Gap at charge neutrality of a Dirac cone in an oblique superlattice with plane group p1

In the infinite plane, H = σ·p + U + mσz with p = −i∇ and

U = −0.2 C₂ + 0.2 C₃
m = 0.5 − 0.2 C₁
C₁ = cos x
C₂ = sin y
C₃ = cos(x − y)

The coordinates are the phases of the reciprocal basis vectors b₁ and b₂, the second anticlockwise of the first, and energies are in units of ħ|b₁| times the cone's velocity. Reciprocal vectors G = (h, j) have integer entries, and |G|² = h² + 0.5hj + 2j². Number the bands in order as …, −1, 1, …, continuing from the bare cones. Bound Δ = min E₁(k) − max E₋₁(k). Γ is the point k = 0.

Bounds, including those on ‖W‖ and |k| below, are rounded outwards (lower ones down, upper ones up). Percentages and bounds on Δ come from the printed numbers.

Subdivision bounds the two entries of W = U + mσz: −0.02 ≤ 0.5 − 0.2 C₁ − 0.2 C₂ + 0.2 C₃ ≤ 1.02 and −1.02 ≤ −0.5 + 0.2 C₁ − 0.2 C₂ + 0.2 C₃ ≤ 0.02. So ‖W‖ ≤ 1.02.

H has no lowest level, so a truncated matrix A gives no bound by itself. In the window |E| < 0.95, and for |k| ≤ 0.804, an omitted wave keeps a margin d = |G| − 0.804 − 1.02 − 0.95. If every d is positive, the omitted block of H − E has an inverse between ±1/d, even while W is being switched on. So by the Schur complement, with N states kept, bands −1 and 1 lie between levels N/2 and N/2 + 1 of A − R and the same levels of A + R, where R = Σ W|p⟩⟨p|W/d over the omitted states. A bound counts only if it falls inside the window. Where a coarse search puts the edges:

states | least d | E₋₁ at (0, 0), in A | certified | E₁ at (0, 0), in A | certified
22 | (√5 − 0.804) − 1.97 ≈ −0.54 | −0.4639 | no bound | 0.4639 | no bound
46 | (√10 − 0.804) − 1.97 ≈ 0.39 | −0.46356 | [−0.46386, −0.46324] | 0.46356 | [0.46324, 0.46386]

The zone is a polygon with corners (19/31, −14/31), (12/31, 14/31), (12/31, −17/31), (−12/31, 17/31), (−12/31, −14/31) and (−19/31, 14/31).

k | bare cones | E₋₁ | E₁
(0, 0) | 0, 0 | [−0.464, −0.463] | [0.463, 0.464]
(1/2, 0) | −0.50, 0.50 | [−0.587, −0.585] | [0.585, 0.587]
(0, 1/2) | −0.71, 0.71 | [−0.781, −0.778] | [0.778, 0.782]
(1/2, −1/2) | −0.79, 0.79 | [−0.835, −0.810] | [0.813, 0.833]
(19/31, −14/31) | −0.80, 0.80 | [−0.823, −0.802] | [0.807, 0.823]
(12/31, 14/31) | −0.80, 0.80 | [−0.816, −0.812] | [0.809, 0.814]

A is affine in k. On a triangle, the top Ritz value of A + R in the centre's states up to band −1 is convex, and so greatest at a corner. Six triangles give E₋₁ ≤ −0.258:

corners | top Ritz value there
(0, 0), (−12/31, 17/31), (−19/31, 14/31) | −0.307, −0.784, −0.775
(7/62, 3/62), (12/31, 14/31), (−12/31, 17/31) | −0.382, −0.746, −0.722
(19/31, −14/31), (−12/31, −14/31), (−19/31, 14/31) | −0.469, −0.681, −0.258
(19/31, −14/31), (−12/31, 17/31), (0, 0) | −0.425, −0.468, −0.454
(19/31, −14/31), (12/31, −17/31), (−12/31, −14/31) | −0.729, −0.792, −0.647
(19/31, −14/31), (12/31, 14/31), (7/62, 3/62) | −0.544, −0.592, −0.439

For E₁, add to A − R a large multiple of the projector on the centre's states up to band −1. By its rank, the least eigenvalue is still at most the level that bounds E₁. That is concave, and so least at a corner. Six triangles give E₁ ≥ 0.248:

corners | least eigenvalue there
(0, 0), (−12/31, 17/31), (−19/31, 14/31) | 0.305, 0.785, 0.768
(7/62, 3/62), (12/31, 14/31), (−12/31, 17/31) | 0.381, 0.735, 0.723
(19/31, −14/31), (−12/31, −14/31), (−19/31, 14/31) | 0.465, 0.686, 0.248
(19/31, −14/31), (−12/31, 17/31), (0, 0) | 0.419, 0.459, 0.454
(19/31, −14/31), (12/31, −17/31), (−12/31, −14/31) | 0.733, 0.790, 0.650
(19/31, −14/31), (12/31, 14/31), (7/62, 3/62) | 0.541, 0.585, 0.438

Conversely, E₋₁ ≥ −0.46386 at Γ and E₁ ≤ 0.46386 there too, so Δ ≤ 0.92772. The slack is the distance to that, as a share of its size. Now bisect the worst cell repeatedly, each half keeping its parent's bound if that is better.

triangles | max E₋₁ ≤ | min E₁ ≥ | Δ ≥ | slack | time
6 + 6 | −0.258 | 0.248 | 0.506 | 45% | 69 ms
24 + 24 | −0.425 | 0.419 | 0.844 | 9.0% | 0.3 s
100 + 100 | −0.4626 | 0.4626 | 0.9252 | 0.27% | 1.4 s

So 0.9252 ≤ Δ ≤ 0.92772. The cells that could still hold the edges are too spread out to locate them.